Rydberg blockade on a 22-site patch of the maple-leaf lattice, at detuning Δ = 1.5

22 atoms sit on a triangular grid of spacing 1 (dots are empty):
 .   .   1   2   3   .
   .   .   4   5   .   .
 .   6   .   7   8   9
  10  11  12  13  14  15
16  17  18  19   .   .
   .   .  20  21   .   .
 .   .   .  22   .   .
A radius of 1.9 blockades 69 pairs. No such pair may be doubly excited. In units of half the Rabi frequency, H = −Σ σˣᵢ − Δk on the allowed configurations, where k counts excited atoms and Δ = 1.5. Bound the lowest energy E₀.

Bounds, including those on Hψ/ψ, ⟨k⟩ and the cliques' levels, are rounded outwards (lower ones down, upper ones up). Widths come from the printed bounds.

Keeping the blockade only inside the cliques {1,2,4,5}, {3}, {6}, {7,12,13}, {8,9,14,15}, {10,11,16,17}, {18,19,20,21}, {22} enlarges the space, which can only lower the energy. Each clique is then a superatom whose drive grows as √size, with lowest level −(1.5 + √(2.25 + 4×4))/2 > −2.887, −(1.5 + √(2.25 + 4×3))/2 > −2.638 and −(1.5 + √(2.25 + 4×1))/2 = −2, so E₀ ≥ −4×2.887 − 2.638 − 3×2 = −20.186.

Off-diagonal elements are ≤ 0, so E₀ ≥ min Hψ/ψ for any ψ > 0 (Barta). The N(k) configurations with k excitations leave at most F(k) atoms free to be excited. Take ψ = 0.93ᵏ. Then Hψ/ψ (last column) is lowest for an excited set that leaves the most free:
k | N | such a set | its free atoms | F | −k/0.93 − 1.5k − 0.93F ≥
0 | 1 | {} | {1…22} | 22 | −20.46
1 | 22 | {1} | {3,6…22} | 18 | −19.32
2 | 162 | {1,3} | {6,7,9…22} | 16 | −20.04
3 | 505 | {1,3,15} | {6,7,10,11,12,13,16…22} | 13 | −19.82
4 | 694 | {1,3,6,16} | {7,9,13,14,15,18…22} | 10 | −19.61
5 | 405 | {1,3,6,15,16} | {7,13,18…22} | 7 | −19.39
6 | 128 | {1,3,6,7,9,16} | {18,20,21,22} | 4 | −19.18
7 | 22 | {1,3,6,7,16,18,22} | {9,15} | 2 | −19.89
8 | 2 | {1,3,6,7,9,16,18,22} | {} | 0 | −20.61
So this ψ gives E₀ ≥ −20.61. From above, ψ = 2.8ᵏ weights the rows by N×7.84ᵏ, mostly k = 4 (2.3%), k = 5 (10.6%), k = 6 (26.3%), k = 7 (35.4%) and k = 8 (25.2%). The unrounded weights give ⟨k⟩ ≥ 6.699, so E₀ ≤ −(1.5 + 2/2.8)⟨k⟩ ≤ −14.83.

Now let ψ be any function of k. Barta gives E₀ ≥ −19.52 if every ratio r(k) = ψ(k+1)/ψ(k) has F(k)r(k) ≤ 19.52 − 1.5k − k/r(k−1). Rounding each down:
  r(0) = 19.52/22 → 0.8872
  r(1) = (19.52 − 1.5 − 1/0.8872)/18 → 0.9384
  r(2) = (19.52 − 3 − 2/0.9384)/16 → 0.8992
  r(3) = (19.52 − 4.5 − 3/0.8992)/13 → 0.8987
  r(4) = (19.52 − 6 − 4/0.8987)/10 → 0.9069
  r(5) = (19.52 − 7.5 − 5/0.9069)/7 → 0.9295
  r(6) = (19.52 − 9 − 6/0.9295)/4 → 1.0162
  r(7) = (19.52 − 10.5 − 7/1.0162)/2 → 1.0657
and finally 19.52 − 12 − 8/1.0657 ≈ 0.013 ≥ 0. This is a tridiagonal eigenproblem with squared off-diagonals (k+1)F(k) = 22, 36, 48, 52, 50, 42, 28, 16. Rayleigh's upper bound replaces F(k) by its mean (k+1)N(k+1)/N(k), giving 22, 2²×162/22 ≈ 29.5, 3²×505/162 ≈ 28.1, 4²×694/505 ≈ 22.0, 5²×405/694 ≈ 14.6, 6²×128/405 ≈ 11.4, 7²×22/128 ≈ 8.42, 8²×2/22 ≈ 5.82.

Barta's and Rayleigh's bounds, each optimized separately, with parameters counted after symmetry and widths relative to the 4.4431 that driving provably gains below −12:
  ψ(k), from the two tridiagonal eigenvalues (8 parameters): [−19.5192, −14.8813], 104%
  a factor per excited atom (22 parameters, 0.2 s): [−17.8188, −16.4333], 31%
  × a function of k (29 parameters, 0.2 s): [−17.1815, −16.4350], 17%
  × a factor per free atom (47 parameters, 1 s): [−16.5327, −16.4426], 2.0%
  eigenvector (all 1941 configurations): [−16.4432, −16.4431]

Elsewhere ψ(k) gives [−4.66, −4.15] at Δ = −4, [−12.69, −9.08] at Δ = 0, [−22.35, −18.33] at Δ = 2 and [−160.80, −160.28] at Δ = 20. For large Δ the ends approach −8Δ − 16/Δ and −8Δ − 5.82/Δ.